Order of two Bloch levels at Z in a tetragonal lattice with space group P4/mcc

A particle in the infinite continuum has H = −∇² + V, with

V = −2 C₁ − 3 C₂
C₁ = cos 2x cos y + cos x cos 2y
C₂ = sin 2x sin y cos z − sin x sin 2y cos z

The coordinates are the phases bᵢ·r of the cell's reciprocal basis, so ∇² = ∂x² + ∂y² + 1.5∂z², with energies in units of ħ²b₁²/2m. Reciprocal vectors G = (h, j, l) have integer entries, and |G|² = h² + j² + 1.5l².

At Bloch vector k = (0, 0, 1/2), sector A is even under (x, y, z) → (x, y, −z), and odd under (−y, x, z). Sector B is odd under (−x, −y, −z) and (−y, x, −z). Bound their lowest levels, E_A and E_B, and Δ = E_B − E_A.

Bounds are rounded outwards (lower ones down, upper ones up), and each term in a sum's upper bound is rounded up. Percentages and bounds on Δ come from the printed numbers.

Term by term V ≥ −(2×2 + 3×2) = −10, and subdividing the cell proves V ≥ v = −5.32.

Sector A has symmetrized waves of kinetic energy 1.375, 2.375, 4.375, …, of which ten are needed.

function | kinetic energy t | mean square
f₁ = cos x cos(z/2) − cos y cos(z/2) | 1.375 | 1/2
f₂ = sin x sin y cos(z/2) | 2.375 | 1/8
f₃ = cos 2x cos(z/2) − cos 2y cos(z/2) | 4.375 | 1/2
f₄ = sin x sin y cos(3z/2) | 5.375 | 1/8
f₅ = sin 2x sin 2y cos(z/2) | 8.375 | 1/8
f₆ = cos(3x + y) cos(z/2) − cos(x − 3y) cos(z/2) | 10.375 | 1/2
f₇ = cos(3x − y) cos(z/2) − cos(x + 3y) cos(z/2) | 10.375 | 1/2
f₈ = sin 2x sin 2y cos(3z/2) | 11.375 | 1/8
f₉ = cos(3x + y) cos(3z/2) − cos(x − 3y) cos(3z/2) | 13.375 | 1/2
f₁₀ = cos(3x − y) cos(3z/2) − cos(x + 3y) cos(3z/2) | 13.375 | 1/2

C₁f₁ = −(1/2) f₃ + (1/4) f₆ + (1/4) f₇
C₂f₁ = (1/2) f₂ + (1/2) f₄ − (1/2) f₅ − (1/8) f₆ + (1/8) f₇ − (1/2) f₈ − (1/8) f₉ + (1/8) f₁₀
Vf₁ = −1.5 f₂ + f₃ − 1.5 f₄ + 1.5 f₅ − 0.125 f₆ − 0.875 f₇ + 1.5 f₈ + 0.375 f₉ − 0.375 f₁₀

So f₁ has energy θ = 1.375, and squared couplings (after normalization) w₂ = 1.5²/4 = 0.5625, w₃ = 1² = 1, w₄ = 1.5²/4 = 0.5625, w₅ = 1.5²/4 = 0.5625, w₆ = 0.125² = 0.015625, w₇ = 0.875² = 0.765625, w₈ = 1.5²/4 = 0.5625, w₉ = 0.375² = 0.140625 and w₁₀ = 0.375² = 0.140625. W = V − v is nonnegative with mean 5.32 in f₁, so Cauchy–Schwarz gives W ≥ |Wf₁⟩⟨Wf₁|/⟨f₁, Wf₁⟩ (Aronszajn). This rank-one term lifts the lowest level of −∇² + v from −3.945 to at least E, for any E between that and the next level, −2.945, at which Σ w/(t + v − E) ≤ 5.32²/(E + 3.945) − 5.32. At E = −2.97 the left side is 0.5625/0.025 + 1/2.025 + 0.5625/3.025 + 0.5625/6.025 + 0.78125/8.025 + 0.5625/9.025 + 0.28125/11.025 ≤ 22.500 + 0.494 + 0.186 + 0.094 + 0.098 + 0.063 + 0.026 = 23.461 and the right is at least 23.708, so E_A ≥ −2.97. V averages 0 in f₂, so f₁ + u f₂ has energy (1.375 − 0.75 u + 0.59375 u²)/(1 + 0.25 u²), and u = 1.1 gives E_A ≤ 0.98.

Sector B starts at t = 0.375, 1.375, 2.375, …, of which five are needed.

function | t | mean square
g₁ = sin(z/2) | 0.375 | 1/2
g₂ = cos(2x + y) sin(z/2) + cos(x − 2y) sin(z/2) | 5.375 | 1/2
g₃ = cos(2x − y) sin(z/2) + cos(x + 2y) sin(z/2) | 5.375 | 1/2
g₄ = cos(2x + y) sin(3z/2) + cos(x − 2y) sin(3z/2) | 8.375 | 1/2
g₅ = cos(2x − y) sin(3z/2) + cos(x + 2y) sin(3z/2) | 8.375 | 1/2

C₁g₁ = (1/2) g₂ + (1/2) g₃
C₂g₁ = (1/4) g₂ − (1/4) g₃ − (1/4) g₄ + (1/4) g₅
Vg₁ = −1.75 g₂ − 0.25 g₃ + 0.75 g₄ − 0.75 g₅

Here θ = 0.375, and w₂ = 1.75² = 3.0625, w₃ = 0.25² = 0.0625, w₄ = 0.75² = 0.5625 and w₅ = 0.75² = 0.5625. Now W has mean 5.32, and E = −3.95 lies between −4.945 and −3.945. The sum is 3.125/4.005 + 1.125/7.005 ≤ 0.781 + 0.161 = 0.942, against 5.32²/0.995 − 5.32 ≥ 23.124, so E_B ≥ −3.95. V averages 0 in g₂, so g₁ + u g₂ has energy (0.375 − 3.5 u + 5.375 u²)/(1 + u²), and u = 0.32 gives E_B ≤ −0.17.

So far −4.93 ≤ Δ ≤ 2.8, which leaves the order open. Now let P project on a sector's n functions of least kinetic energy, listed above or not. Ritz's upper bound ignores the rest. Schur's lower bound keeps the couplings to them, but lowers V to −5.32 among them. Aronszajn's lowers W = V + 5.32 ≥ 0 to WP(PWP)⁻¹PW, and also bounds the second level, which Temple's inequality needs.

sector | n | Ritz (upper) | Schur | Aronszajn | Temple | (upper − best lower)/splitting | time
A | 1 | 1.38 | −3.11 | −2.97 | no bound | 678% | 4 ms
A | 4 | 0.73 | −0.75 | −0.51 | no bound | 193% | 4 ms
A | 11 | 0.48 | 0.11 | 0.15 | −1.04 | 51% | 5 ms
A | 25 | 0.291 | 0.259 | 0.261 | 0.068 | 4.7% | 6 ms
A | 59 | 0.2687 | 0.2673 | 0.2674 | 0.2515 | 0.20% | 12 ms
A | 131 | 0.2675786 | 0.2675742 | 0.2675743 | 0.2674657 | 0.00067% | 39 ms
B | 1 | 0.38 | −3.95 | −3.95 | no bound | 675% | 4 ms
B | 3 | 0.38 | −1.95 | −1.95 | no bound | 363% | 4 ms
B | 9 | −0.20 | −0.57 | −0.52 | −6.29 | 50% | 5 ms
B | 20 | −0.355 | −0.382 | −0.380 | −0.881 | 3.9% | 6 ms
B | 46 | −0.3706 | −0.3743 | −0.3742 | −0.4855 | 0.56% | 10 ms
B | 104 | −0.373566 | −0.373590 | −0.373589 | −0.375033 | 0.0036% | 26 ms
B | 234 | −0.37358667 | −0.37358670 | −0.37358671 | −0.37358850 | 4.7×10⁻⁶% | 0.1 s

Hence −0.64116530 ≤ Δ ≤ −0.64116097, and B is lower. Among all the levels at this k (uncertified), E_A is shared by bands 9 and 10 and E_B is shared by bands 1 and 2.

First-order perturbation theory gives Δ = −1. Second order gives 1.375 − 0.5625/1 − 1/3 − 0.5625/4 − 0.5625/7 − 0.78125/9 − 0.5625/10 − 0.28125/12 ≈ 0.092 for A, which is provably too low, by about 27% of |Δ|. For B it gives 0.375 − 3.125/5 − 1.125/8 ≈ −0.391, which is provably too low, by about 2.7% of |Δ|.

Against E_B ≈ −0.374, at n = 9 the Ritz value, −0.205, is 0.169 too high and the Schur bound, −0.564, is 0.190 too low. The omitted part of the state has mean kinetic energy 9.2 and mean potential −1.3 (uncertified), where the bound assumes −5.32. Giving every omitted function the least of their kinetic energies, 7.375, makes the Schur bound −0.786, which multiplies its error by 2.2. Using the floor −10 instead makes the Schur bound −2.825, which multiplies its error by 13.